The first electron miniband of a CdTe/CdMgTe superlattice with five layers in 10.7 nm

At zero in-plane momentum, an electron's envelope u(z) has H = −(d/dz) p (d/dz) + V, with p = (38.1/m) meV nm² for a relative mass m. These model layers repeat without end:

layer | material | d (nm) | V (meV) | m
1 | Cd0.7Mg0.3Te | 2 | 360 | 0.12
2 | CdTe | 2.5 | 0 | 0.1
3 | Cd0.9Mg0.1Te | 2.5 | 120 | 0.11
4 | Cd0.7Mg0.3Te | 1.2 | 360 | 0.12
5 | CdTe | 2.5 | 0 | 0.1

Enclose miniband 1 for all Bloch vectors, in meV.

All bounds are rounded outwards (lower ones down, upper ones up). Widths, gaps and percentages come from the printed bounds.

A free (Neumann) cut lets u jump, so it can only lower the levels. A hard (Dirichlet) one forces u = 0, and can only raise them. Neither leaves any dependence on the Bloch vector. Cutting all five interfaces leaves boxes with levels V + p(jπ/d)², from j = 0 if free and j = 1 if hard. Here p ≈ 317.5, 381, 346.4, 317.5, 381 and pπ²/d² ≈ 783, 602, 547, 2176, 602. Rounded outwards, the free levels start 0, 0 and the hard ones 602, 602.

Cutting through the middles of layers 1 and 4 leaves two wells.

between layers | lowest free levels ≥ | lowest hard levels ≤
1 and 4 | 99.7, 266.2 | 131.5, 410.3
4 and 1 | 111.5 | 233.1

Sorted, these put miniband 1 in [99.7, 131.5] and miniband 2 above 111.5, which doesn't separate them.

Each level is certified by a count. A layer's solution with end values u and w gives ⟨H − E⟩ = a(u² + w²) − 2buw, where q = √(|E − V|/p), a = pq cot qd and b = pq/sin qd (hyperbolic if E < V). Adding these forms gives an exact Schur complement, a cyclic matrix in which neighbouring interfaces couple by −b (the last by +b if u is antiperiodic). So the levels below E number Σ ⌊qd/π⌋, over layers with E > V, plus that matrix's negative pivots (Wittrick–Williams).

By Floquet theory the bottom of miniband 1 is the first periodic level. At E = 103.4, with p and q unrounded in the later columns:

layer | E − V | q | qd | a | b
1 | −256.6 | 0.8990 | 1.798 | 301.53 | 97.22
2 | 103.4 | 0.5210 | 1.302 | 54.59 | 205.85
3 | −16.6 | 0.2189 | 0.547 | 152.11 | 131.86
4 | −256.6 | 0.8990 | 1.079 | 360.05 | 219.47
5 | 103.4 | 0.5210 | 1.302 | 54.59 | 205.85

From the interface before layer 1, the diagonal is 356.12, 356.12, 206.70, 512.16, 414.64 and the corner entry −205.85. These rounded entries have pivots 356, 330, 78.1, 290, 2.1, of the same signs as the exact ones, so the count is 0 + 0 = 0 and the bottom is above 103.4.

The top of miniband 1 is the first antiperiodic level. At E = 114.5:

layer | E − V | q | qd | a | b
1 | −245.5 | 0.8793 | 1.759 | 296.27 | 99.14
2 | 114.5 | 0.5482 | 1.371 | 42.40 | 213.13
3 | −5.5 | 0.1260 | 0.315 | 143.10 | 136.28
4 | −245.5 | 0.8793 | 1.055 | 356.19 | 221.19
5 | 114.5 | 0.5482 | 1.371 | 42.40 | 213.13

From the interface before layer 1, the diagonal is 338.67, 338.67, 185.50, 499.29, 398.59 and the corner entry 213.13. These rounded entries have pivots 339, 310, 38.8, 20.7, −35.3, of the same signs as the exact ones, so the count is 0 + 1 = 1 and the top is below 114.5.

Bisecting on the same count gives the levels for each choice of cut:

cut at | bottom ≥ | top ≤ | excess over the last row's width | time
every interface | 0 | 602 | 5413% | –
every barrier | 99.7 | 131.5 | 191% | 0.2 s
middle of layer 1 only | 101.1 | 121.3 | 85% | 68 ms on average
middle of layer 2 only | 87.0 | 148.4 | 462% | –
middle of layer 3 only | 87.2 | 140.4 | 387% | –
middle of layer 4 only | 103.4 | 116.8 | 23% | –
middle of layer 5 only | 103.47 | 114.42 | 0.27% | –
no cut | 103.49 | 114.41 | – | 64 ms

The free cut in layer 1 loses about 2.4 at the bottom. Adding γu² just after it and subtracting γu² just before it changes nothing in the uncut crystal, but makes the bound 102.80 at γ = 40, 103.49 at γ = 80 and 96.67 at γ = 160 meV nm. These γ are chosen from the uncut crystal's edge state, as about half, once and twice its p(du/dz)/u ≈ 80.3 there.

With no cut, the bottom is also at most 103.50 and the top at least 114.40, so the width lies in [10.90, 10.92]. Miniband 2 starts in [148.93, 148.94], so the gap above lies in [34.52, 34.54].